Local energies of the spin-1 XXZ chain with rhombic anisotropy

Each site n ∈ ℤ has a spin Sₙ of length 1 (ħ = 1), and

H = Σₙ [SˣₙSˣₙ₊₁ + SʸₙSʸₙ₊₁ + 0.25 SᶻₙSᶻₙ₊₁ − 0.25 [(Sˣₙ)² − (Sʸₙ)²]].

Bound the ground-state energy per site, e, by Barta's inequality with Jastrow functions.

Bounds are rounded outwards (lower ones down, upper ones and ⟨H⟩ up), but a fraction's decimal after ≈ is rounded to the nearest. Gaps come from the printed bounds.

Turning S₁, S₃, … by π about z leaves no positive off-diagonal element. The ground state is then nonnegative, so for any ψ > 0, e is an average of the local energy Hψ/ψ per site over configurations, and at least its minimum. For spins of length s and z component m, put ψ = φ Π √binomial(2s, s + m). A step from m to m ± 1 then contributes s ∓ m in place of a square root. In patterns, +, 0 and − are m = 1, 0 and −1.

For φ = 1 the local energy is 0 on the repeated pattern +, −1 on 0, −1.125 on +0, −2.5 on +−, −5/3 on ++− and −1.8125 on +0+−, and a search of all patterns finds nothing lower than −2.5.

For φ = Πₙ u^((Sᶻₙ)²), lowering Sᶻₙ and raising Sᶻₙ₊₁ multiplies φ by u^(−2Sᶻₙ + 2Sᶻₙ₊₁ + 2); lowering Sᶻₙ twice, by 1 (with the values before the move).

pattern | local energy | at u = 9/7
+ | 0 | 0.0000
0 | −u² | −1.6531
+0 | −1.125 | −1.1250
+− | −0.5 − 2u⁻² | −1.7099
+0+− | −0.8125 − u⁻² | −1.4174

Each piece of the local energy depends on at most two consecutive spins, so a configuration is a path through overlapping words, and the lowest is a cycle. The table shows a few, including the lowest from a search of them all, the pattern +−, so e ≥ −277/162 ≈ −1.7099.

For φ = Πₙ u^((Sᶻₙ)²) v^(SᶻₙSᶻₙ₊₁), lowering Sᶻₙ and raising Sᶻₙ₊₁ multiplies φ by u^(−2Sᶻₙ + 2Sᶻₙ₊₁ + 2) v^(−Sᶻₙ₋₁ + Sᶻₙ − Sᶻₙ₊₁ + Sᶻₙ₊₂ − 1); lowering Sᶻₙ twice, by v^(−2Sᶻₙ₋₁ − 2Sᶻₙ₊₁).

pattern | local energy | at u = 20/19, v = 9/11
+ | 0.25 − 0.25v⁻⁴ | −0.3079
0 | −u²v⁻¹ | −1.3543
+0 | −0.125 − v | −0.9432
+− | −0.25 − 2u⁻²v³ − 0.25v⁴ | −1.3506
+0− | −0.75 − (2/3)u⁻²v − (1/6)v² | −1.3538
++−− | −0.25 − u⁻²v⁻¹ | −1.3531

With words of four spins, the search finds no cycle below the pattern 0, so e ≥ −1.3543.

A matrix-product state of bond dimension 32 gives e ≤ −1.237. Each row below optimizes one factor for every product of z components of its type and of even degree. The factors printed above were simplified, so a row of the same type can do better. A gap is the distance to −1.237 as a fraction of |e| ≈ 1.237.

products | factors | e ≥ | gap | some lowest patterns | ⟨H⟩ in ψ | time
one site | 1 | −1.687 | 36% | 0, +− | −1.091 | 0.01 s
pairs, distance ≤ 1 | 2 | −1.354 | 9.5% | 0, +−0, ++−− | −1.211 | 0.02 s
pairs, distance ≤ 2 | 3 | −1.338 | 8.2% | 0, +−, ++−− | −1.226 | 0.01 s
pairs, distance ≤ 3 | 4 | −1.310 | 5.9% | 0, ++−−, +0−+− | −1.2300 | 0.04 s
pairs, distance ≤ 4 | 5 | −1.306 | 5.6% | +, 0, +− | not computed | 0.4 s
degree ≤ 4, distance ≤ 2 | 8 | −1.303 | 5.3% | 0, +−, ++−− | −1.2296 | 0.02 s
degree ≤ 4, distance ≤ 3 | 17 | −1.274 | 3.0% | 0, +−, +000− | −1.2347 | 0.1 s

So local energies and that state give −1.274 ≤ e ≤ −1.237. The lower bound comes from the optimized factors of the row “degree ≤ 4, distance ≤ 3”, by a separate certificate that is not printed. For comparison, locally translation-invariant density matrices on four spins give e ≥ −1.269 (0.05 s). Altogether, with those density matrices, −1.269 ≤ e ≤ −1.237.